Barta and Temple with polynomials for a Coulomb-plus-quadratic potential in a disc

(a) A particle in the unit disc, with ψ = 0 on the boundary, has H = −∇² + V with V = −1/r − 30r² (ħ²/2m = 1). E₀ is its lowest energy with angular momentum ℓ = 1. Enclose E₀.
(b) As in (a), with V = −3/r − 30r².

Bounds are rounded outwards (lower ones down, upper ones up), the second level without V is rounded down, and energy variances are rounded up. Gaps and percentages come from the rounded numbers as printed.

(a) Writing ψ = re^(iθ)f(r) makes f a radial function in 4 dimensions, with ∇²f = f″ + 3f′/r and weight r³.

If f > 0 inside, Barta's inequality gives E₀ ≥ inf U, where U = Hf/f.

For f = (1 − r)(1 + 2r/3) = 1 − r/3 − 2r²/3, Hf = 17/3 + 2r/3 − 30r² + 10r³ + 20r⁴, and
  (1 − r)(3 + 2r)(U + 5/6) = 39/2 + 7r/6 − 275r²/3 + 30r³ + 60r⁴ = (r − 7/10)²(5006/135 + 114r + 60r²) + (196/135)(r − 67/70)² ≥ 0
so E₀ ≥ −5/6 > −0.84.

Without V the second level of this sector is j² > 49, with j the second zero of the Bessel function of order 1. As for hydrogen, −(1/20)∇² − 1/r ≥ −(1/3)²/(1/20) = −20/9, which leaves 19/20 of the kinetic energy. As
  V + 1/r + 30 = 30 − 30r² = 30(1 − r²) ≥ 0
H's second level is E₁ ≥ 931/20 − 20/9 − 30 > 14 = ρ. If E₁ ≥ ρ, then (H − E₀)(H − ρ) ≥ 0, so a state of mean energy η < ρ and variance σ² gives Temple's bounds η − σ²/(ρ − η) ≤ E₀ ≤ η.

For f = 1 − 2r² + r³, (H − 2)f = −1/r + 14 − 13r − 27r² − 2r³ + 60r⁴ − 30r⁵. Averaging over the normalized measure, ⟨rⁿ⟩ = 4/(n + 4). Then
  ‖f‖² = ⟨1 − 4r² + 2r³ + 4r⁴ − 4r⁵ + r⁶⟩ = 1 − 8/3 + 8/7 + 2 − 16/9 + 2/5 = 31/315
  (f, (H − 2)f) = ⟨−1/r + 14 − 11r − 56r² + 38r³ + 101r⁴ − 53r⁵ − 122r⁶ + 120r⁷ − 30r⁸⟩ = −4/3 + 14 − 44/5 − 112/3 + 152/7 + 101/2 − 212/9 − 244/5 + 480/11 − 10 = 197/6930
  ‖(H − 2)f‖² = ⟨1/r² − 28/r + 222 − 310r − 583r² + 526r³ + 2521r⁴ − 2292r⁵ − 2456r⁶ + 1380r⁷ + 3720r⁸ − 3600r⁹ + 900r¹⁰⟩ = 2 − 112/3 + 222 − 248 − 1166/3 + 2104/7 + 2521/2 − 3056/3 − 4912/5 + 5520/11 + 1240 − 14400/13 + 1800/7 = 38243/30030
so η = 2 + (197/6930)/(31/315) = 1561/682 and σ² = (38243/30030)/(31/315) − (197/682)² < 12.9. Thus E₀ ≥ 1561/682 − 12.9/(14 − 1561/682) > 1.18.

So 1.18 ≤ E₀ ≤ 2.29, a gap of 7.2% of the kinetic energy (15.4). Numerically (uncertified) E₀ ≈ 1.957. On the same scale the lower bounds −0.84 and 1.18 miss it by 18% and 5.0%, and the upper by 2.2%.

(b) For f = (1 − r)(1 − r/12) = 1 − 13r/12 + r²/12, Hf = 1/(4r) + 31/12 − r/4 − 30r² + 65r³/2 − 5r⁴/2, and
  r(1 − r)(12 − r)(U + 27/5) = 3 + 479r/5 − 366r²/5 − 1773r³/5 + 390r⁴ − 30r⁵ = r(r − 3/4)²[r(345 − 30r) + 7191/40] + (1 − r)(1871/640 − 12r/5) + 49/640 ≥ 0
so E₀ ≥ −27/5 = −5.4.

As for hydrogen, −(1/6)∇² − 3/r ≥ −1²/(1/6) = −6, which leaves 5/6 of the kinetic energy. As
  V + 3/r + 30 = 30 − 30r² = 30(1 − r²) ≥ 0
H's second level is E₁ ≥ 245/6 − 6 − 30 > 4 = ρ.

For f = 1 − 2r² + r³, (H + 2)f = −3/r + 18 − 9r − 37r² + 2r³ + 60r⁴ − 30r⁵. Averaging over the normalized measure, ⟨rⁿ⟩ = 4/(n + 4). Then
  ‖f‖² = ⟨1 − 4r² + 2r³ + 4r⁴ − 4r⁵ + r⁶⟩ = 1 − 8/3 + 8/7 + 2 − 16/9 + 2/5 = 31/315
  (f, (H + 2)f) = ⟨−3/r + 18 − 3r − 76r² + 38r³ + 125r⁴ − 71r⁵ − 118r⁶ + 120r⁷ − 30r⁸⟩ = −4 + 18 − 12/5 − 152/3 + 152/7 + 125/2 − 284/9 − 236/5 + 480/11 − 10 = 197/6930
  ‖(H + 2)f‖² = ⟨9/r² − 108/r + 378 − 102r − 1263r² + 378r³ + 3673r⁴ − 2308r⁵ − 3896r⁶ + 2460r⁷ + 3480r⁸ − 3600r⁹ + 900r¹⁰⟩ = 18 − 144 + 378 − 408/5 − 842 + 216 + 3673/2 − 9232/9 − 7792/5 + 9840/11 + 1160 − 14400/13 + 1800/7 = 12941/18018
so η = −2 + (197/6930)/(31/315) = −1167/682 and σ² = (12941/18018)/(31/315) − (197/682)² < 7.22. Thus E₀ ≥ −1167/682 − 7.22/(4 + 1167/682) > −2.98.

So −2.98 ≤ E₀ ≤ −1.71, a gap of 8.4% of the kinetic energy (15.1). Numerically (uncertified) E₀ ≈ −1.830. On the same scale the lower bounds −5.40 and −2.98 miss it by 24% and 7.6%, and the upper by 0.79%.